14 spin-polarized electrons on Haldane's sphere at 2l = 26 with Coulomb repulsion in graphene's n = 1 level

N = 14 spin-polarized electrons share the 27 orbitals of one Landau level on a sphere, a finite shell with l = 13. That is the value 2l = 2 N − 2 of the composite-fermion liquid ν = 1/2 state. With n_m the number of pairs of angular momentum 2l − m (m odd), and Haldane's pseudopotentials V_m as coefficients,
H = 0.5313 n₁ + 0.3236 n₃ + 0.2526 n₅ + 0.2175 n₇ + 0.1959 n₉ + 0.1813 n₁₁ + 0.1708 n₁₃ + 0.1631 n₁₅ + 0.1574 n₁₇ + 0.1532 n₁₉ + 0.1502 n₂₁ + 0.1482 n₂₃ + 0.1472 n₂₅.
These are the rounded values for 1/r (in units of e²/εℓ) in graphene's n = 1 level (equal parts of n = 0 and n = 1), with r the chord in magnetic lengths ℓ and radius √(25/2). There is no neutralizing background. Bound the ground-state energy E.

Bounds are rounded outwards (lower ones down, upper ones up), and the certificate's constant down. Gaps come from the printed numbers.

The 13 numbers n_m ≥ 0 sum to 91. Spread evenly over the pair states they give 23.569, the mean energy of all 2.0×10⁷ states. The occupations 100011111100000001111110001 of the L_z orbitals give E ≤ 22.459. An unrestricted determinant (0.5 s) gives E ≤ 22.319. The best vector in 381,676 occupation states (76 s) gives E ≤ 21.961. Gaps to the best upper bound are given as shares of the 1.608 gained below that mean.

Minimizing ⟨H⟩ over mean n_m, under conditions that every state obeys, bounds E from below. The rank-k density multipole has the square G_k = 14 + 2 Σ R_k(m) n_m ≥ 0, where the 6j symbol in R_k(m) = 27(−1)^m{13 13 26−m; 13 13 k} makes it a polynomial in x = (26 − m)(27 − m)/364 − 1: R₁ = x, R₂ = (1092 x² + 3 x − 364)/725. The 13 holes form h_m = n_m − (1/27) w_m ≥ 0 pairs in a channel of w_m states, so n₁ ≥ 17/9, n₃ ≥ 47/27, n₅ ≥ 43/27 and so on.
With G₁ alone, the minimum 18.623 has n₇ ≈ 36.89 and n₉ ≈ 54.11, where R₁ ≈ 0.044, −0.159 and G₁ = 0. Dually, with rounded multipliers, every V_m ≥ 0.2128 + 0.1062 R₁, and Σ R_k n_m ≥ −7, so E ≥ 91·0.2128 − 7·0.1062 ≥ 18.621.
With G₁ and G₂ alone, the minimum 20.098 has n₅ ≈ 52.95, n₇ ≈ 15.98 and n₂₅ ≈ 22.08, where R₂ ≈ −0.392, −0.499, 0.984 and G₁ = G₂ = 0. Dually, again with rounded multipliers, every V_m ≥ 0.2347 + 0.1338 R₁ + 0.0463 R₂, so E ≥ 91·0.2347 − 7·0.1801 ≥ 20.097.
With G₁, …, G₃ alone, the minimum 21.086 has n₃ ≈ 25.81, n₅ ≈ 23.57, n₁₅ ≈ 40.35 and n₁₇ ≈ 1.28, where R₃ ≈ −0.433, −0.364, 0.314, 0.068 and G₁ = G₂ = G₃ = 0.
With G₁, …, G₄ alone, the minimum 21.304 has n₃ ≈ 35.53, n₅ ≈ 3.04, n₁₁ ≈ 28.59, n₁₃ ≈ 14.74 and n₂₅ ≈ 9.10, where R₄ ≈ −0.338, 0.111, 0.010, −0.285, 0.945 and G₁ = G₂ = G₃ = G₄ = 0.
Each row gives the bound, and the multipole that its minimum violates most, both from unrounded n_m.
conditions | E ≥ | gap | worst multipole | time
G_k, k ≤ 1 | 18.623 | 208% | G₂ = −73 | <1 ms
G_k, k ≤ 2 | 20.098 | 116% | G₃ = −70 | <1 ms
G_k, k ≤ 3 | 21.086 | 54% | G₄ = −34 | <1 ms
G_k, k ≤ 4 | 21.304 | 41% | G₁₁ = −30 | 1 ms
G_k, k ≤ 5 | 21.419 | 34% | G₁₁ = −13 | 2 ms
G_k, k ≤ 6 | 21.419 | 34% | G₁₁ = −13 | 2 ms
G_k, k ≤ 8 | 21.419 | 34% | G₁₁ = −13 | 2 ms
G_k, k ≤ 10 | 21.422 | 34% | G₁₁ = −11 | 4 ms
G_k, k ≤ 12 | 21.462 | 31% | G₁₃ = −10 | 5 ms
G_k, k ≤ 16 | 21.491 | 29% | G₂₂ = −3.4 | 10 ms
G_k, k ≤ 20 | 21.491 | 29% | G₂₂ = −3.4 | 20 ms
G_k, k ≤ 26 | 21.494 | 29% | all ≥ 0 | 10 ms
all G_k, holes | 21.494 | 29% | all ≥ 0 | 20 ms
Onsager's choice, subtracting the potential's own multipole expansion, gives 21.396 (gap 35%).

A rounded certificate for the full linear program subtracts
0.119 G₁ + 0.083 G₂ + 0.0456 G₃ + 0.0174 G₄ + 0.0032 G₅ + 0.0017 G₁₀ + 0.0059 G₁₁ + 0.0087 G₁₂ + 0.0073 G₁₃ + 0.0035 G₁₄ + 0.0007 G₂₂ + 0.0009 h₁₉
from H, leaving the constant −4.14350 and pair energies ≥ 0.28163. So E ≥ 91·0.28163 − 4.14350 ≥ 21.484. The best trial state's excess of 0.477 over that sits, by unrounded values, in G₃ (23%), G₄ (21%), G₂ (16%), G₅ (7%), G₁₂ (7%) and G₁₃ (7%), with the other 19% in smaller terms. The unrounded certificate, which isn't printed, proves the stronger 21.494.

For cubic O, O†O + OO† has no three-body part, so it constrains the n_m too. Its positivity for O = a†a†a† (T1: 35 blocks up to 5×5, 0.1 s) gives 21.744 (gap 13%). Adding O = a†a†a (T2: 39 blocks up to 13×13, 0.2 s) gives 21.851 (gap 6.8%). In all, 21.851 ≤ E ≤ 21.961, with the lower bound from the run with T2, whose own certificate isn't printed.

The mean n_m for m ≤ 19 at each optimum, and the structure factor from all the unrounded n_m (uncertified):
m | x | spread evenly | linear program | + T1, T2 | best trial
1 | 0.79 | 13.22 | 2.45 | 5.59 | 6.40
3 | 0.52 | 12.19 | 26.96 | 19.67 | 18.14
5 | 0.27 | 11.15 | 9.74 | 11.56 | 11.18
7 | 0.04 | 10.11 | 1.62 | 6.88 | 8.55
9 | −0.16 | 9.07 | 8.01 | 8.36 | 9.35
11 | −0.34 | 8.04 | 12.37 | 10.12 | 9.24
13 | −0.50 | 7.00 | 14.70 | 9.20 | 7.67
15 | −0.64 | 5.96 | 4.51 | 6.41 | 5.96
17 | −0.75 | 4.93 | 1.11 | 3.90 | 4.74
19 | −0.85 | 3.89 | 0.56 | 2.81 | 3.89
G_k/14 for k = 1, …, 12, linear program: 0, 0, 0, 0, 0, 3.20, 1.67, 0.70, 0.79, 0, 0, 0.
+ T1, T2: 0.00, 0.05, 0.14, 0.30, 0.62, 1.87, 1.14, 0.82, 0.58, 0.40, 0.27, 0.22.
Best trial: 0.01, 0.07, 0.17, 0.41, 0.78, 1.35, 1.22, 0.80, 0.56, 0.41, 0.31, 0.28.

Adding ⟨H⟩ ≤ 21.961 and extremizing each quantity proves that every ground state has 5.54 ≤ ⟨n₁⟩ ≤ 7.00, 15.65 ≤ ⟨n₃⟩ ≤ 20.48, 8.57 ≤ ⟨G₆⟩ ≤ 31.06 and G₁ ≤ 0.982. As L(L + 1) = 182 G₁, its angular momentum is L ≤ 12, out of a possible 91.